A one-dimensional mixture of four Bose gases and one Fermi gas with contact repulsion

Spinless particles fill an infinite line, with ħ = 1, total density 1 and pair potentials λc δ(x − x′). We bound the ground-state energy per particle, E, at λ = 0.02, 0.1, 0.5 and 2.

Species | Density | Mass | c with A | c with B | c with C | c with D | c with E
A (boson) | 0.1 | 1 | 3 | 3 | 2 | 1 | 1
B (boson) | 0.2 | 1.25 | 3 | 5 | 1 | 0 | 0
C (boson) | 0.5 | 4 | 2 | 1 | 2 | 2 | 3
D (boson) | 0.1 | 5 | 1 | 0 | 2 | 3 | 1
E (fermion) | 0.1 | 4 | 1 | 0 | 3 | 1 | –

Bounds on E and e(γ) are rounded outwards (lower ones down, upper ones up). Gaps come from the printed numbers.

A Lieb–Liniger gas of density n, inverse mass μ and coupling g has the energy density μn³e(γ)/2, with γ = g/(μn). Here e rises from γ at weak coupling to π²/3, and is enclosed from its integral equation, at the unrounded γ. The lowest state of any symmetry is bosonic, so this is a lower bound for any set of species that share μ and g. Split H into such pieces, where the μ's of those that hold a species add to at most its 1/mass, and the g's of those that hold a pair to at most its λc. The pieces' energies add to a lower bound. Like fermions never meet, so their coupling counts as ∞.

λ | Piece | n | μ | g | γ | e(γ) ≥ | Energy
0.02 | ACDE | 0.8 | 0.11 | 0.02 | 0.227 | 0.1846 | 0.00520
0.02 | ABC | 0.8 | 0.14 | 0.02 | 0.179 | 0.1486 | 0.00533
0.02 | AB | 0.3 | 0.22 | 0.02 | 0.303 | 0.2381 | 0.00071
0.02 | B | 0.2 | 0.44 | 0.06 | 0.682 | 0.4725 | 0.00083
0.02 | D | 0.1 | 0.09 | 0.04 | 4.44 | 1.671 | 0.00008
0.02 | E | 0.1 | 0.14 | ∞ | ∞ | 3.289 | 0.00023
So E ≥ 0.0123. Unused coupling: AB 0.02, CD 0.02, CE 0.04.
0.1 | ACDE | 0.8 | 0.12 | 0.1 | 1.04 | 0.6593 | 0.02025
0.1 | ABC | 0.8 | 0.128 | 0.1 | 0.977 | 0.6276 | 0.02057
0.1 | AB | 0.3 | 0.27 | 0.1 | 1.23 | 0.7489 | 0.00273
0.1 | B | 0.2 | 0.402 | 0.3 | 3.73 | 1.527 | 0.00246
0.1 | D | 0.1 | 0.08 | 0.2 | 25.0 | 2.823 | 0.00011
0.1 | E | 0.1 | 0.13 | ∞ | ∞ | 3.289 | 0.00021
So E ≥ 0.0463. Unused coupling: AB 0.1, CD 0.1, CE 0.2.
0.5 | ACDE | 0.8 | 0.13 | 0.5 | 4.81 | 1.736 | 0.0578
0.5 | ABC | 0.8 | 0.12 | 0.5 | 5.21 | 1.802 | 0.0554
0.5 | AB | 0.3 | 0.41 | 0.5 | 4.07 | 1.597 | 0.0088
0.5 | B | 0.2 | 0.27 | 1.5 | 27.8 | 2.865 | 0.0031
0.5 | D | 0.1 | 0.07 | 1 | 143 | 3.199 | 0.0001
0.5 | E | 0.1 | 0.12 | ∞ | ∞ | 3.289 | 0.0002
So E ≥ 0.125. Unused coupling: AB 0.5, CD 0.5, CE 1.
2 | ACDE | 0.8 | 0.12 | 1.9 | 19.8 | 2.719 | 0.0835
2 | ABC | 0.8 | 0.128 | 2 | 19.5 | 2.712 | 0.0889
2 | ADE | 0.3 | 0.0783 | 0.1 | 4.26 | 1.635 | 0.0017
2 | AB | 0.3 | 0.672 | 2 | 9.92 | 2.305 | 0.0209
2 | C | 0.5 | 0.002 | 0.1 | 100 | 3.162 | 0.0004
2 | D | 0.1 | 0.0017 | 4 | 23500 | 3.288 | 3×10⁻⁶
2 | E | 0.1 | 0.0517 | ∞ | ∞ | 3.289 | 0.0001
So E ≥ 0.195. Unused coupling: AB 2, AC 0.1, BB 6, CD 2.1, CE 4.1.

From above, a group of species shares one Lieb–Liniger wavefunction, with μ averaged over its particles and g over its pairs. Groups that overlap are independent, and add the mean field λc n n′ for each two of their species. Separate domains divide the line; n is then the density inside one, and its energy is weighted by its share.

λ | Group | Domain (share) | n | μ | g | γ | e(γ) ≤ | Energy
0.02 | AB | 1 (1) | 0.3 | 13/15 | 7/90 | 0.299 | 0.2355 | 0.00276
0.02 | CD | 1 (1) | 0.6 | 29/120 | 73/1800 | 0.280 | 0.2220 | 0.00579
0.02 | E | 1 (1) | 0.1 | 0.25 | ∞ | ∞ | 3.290 | 0.00041
Mean field adds 0.00760, so E ≤ 0.0166.
0.1 | A | 1 (0.31) | 10/31 | 1 | 0.3 | 0.930 | 0.6045 | 0.00315
0.1 | D | 1 (0.31) | 10/31 | 0.2 | 0.3 | 4.65 | 1.709 | 0.00178
0.1 | E | 1 (0.31) | 10/31 | 0.25 | ∞ | ∞ | 3.290 | 0.00428
0.1 | B | 2 (0.69) | 20/69 | 0.8 | 0.5 | 2.16 | 1.104 | 0.00742
0.1 | C | 2 (0.69) | 50/69 | 0.25 | 0.2 | 1.10 | 0.6892 | 0.02262
Mean field adds 0.02417, so E ≤ 0.0635.
0.5 | A | 1 (0.14) | 5/7 | 1 | 1.5 | 2.10 | 1.085 | 0.0277
0.5 | B | 2 (0.35) | 4/7 | 0.8 | 2.5 | 5.47 | 1.843 | 0.0481
0.5 | D | 2 (0.35) | 2/7 | 0.2 | 1.5 | 26.3 | 2.844 | 0.0023
0.5 | E | 2 (0.35) | 2/7 | 0.25 | ∞ | ∞ | 3.290 | 0.0034
0.5 | C | 3 (0.51) | 50/51 | 0.25 | 1 | 4.08 | 1.601 | 0.0962
Mean field adds 0.0143, so E ≤ 0.192.
2 | A | 1 (0.15) | 2/3 | 1 | 6 | 9.00 | 2.235 | 0.0497
2 | B | 2 (0.34) | 10/17 | 0.8 | 10 | 21.3 | 2.753 | 0.0762
2 | DE | 2 (0.34) | 10/17 | 0.225 | ∞ | ∞ | 3.290 | 0.0256
2 | C | 3 (0.51) | 50/51 | 0.25 | 4 | 16.3 | 2.620 | 0.1574
So E ≤ 0.309.

Method | λ = 0.02 | λ = 0.1 | λ = 0.5 | λ = 2
E ≥, pieces of one species (0.05 s per λ) | 0.0060 | 0.0198 | 0.043 | 0.057
E ≥, pieces of up to two species (0.1 s) | 0.0097 | 0.0348 | 0.087 | 0.130
E ≥, pieces of up to three species (0.2 s) | 0.0114 | 0.0426 | 0.113 | 0.177
E ≥, pieces of up to four species (0.3 s) | 0.0123 | 0.0463 | 0.125 | 0.195
E ≥, pieces of up to five species (0.3 s) | 0.0123 | 0.0463 | 0.125 | 0.195
E ≤, all independent | 0.0169 | 0.0739 | 0.314 | 1.138
E ≤, one group | 0.7074 | 0.7074 | 0.708 | 0.708
E ≤, all apart | 0.0322 | 0.1079 | 0.295 | 0.485
E ≤, best grouping | 0.0166 | 0.0635 | 0.192 | 0.309
best gap/upper bound | 26% | 27% | 35% | 37%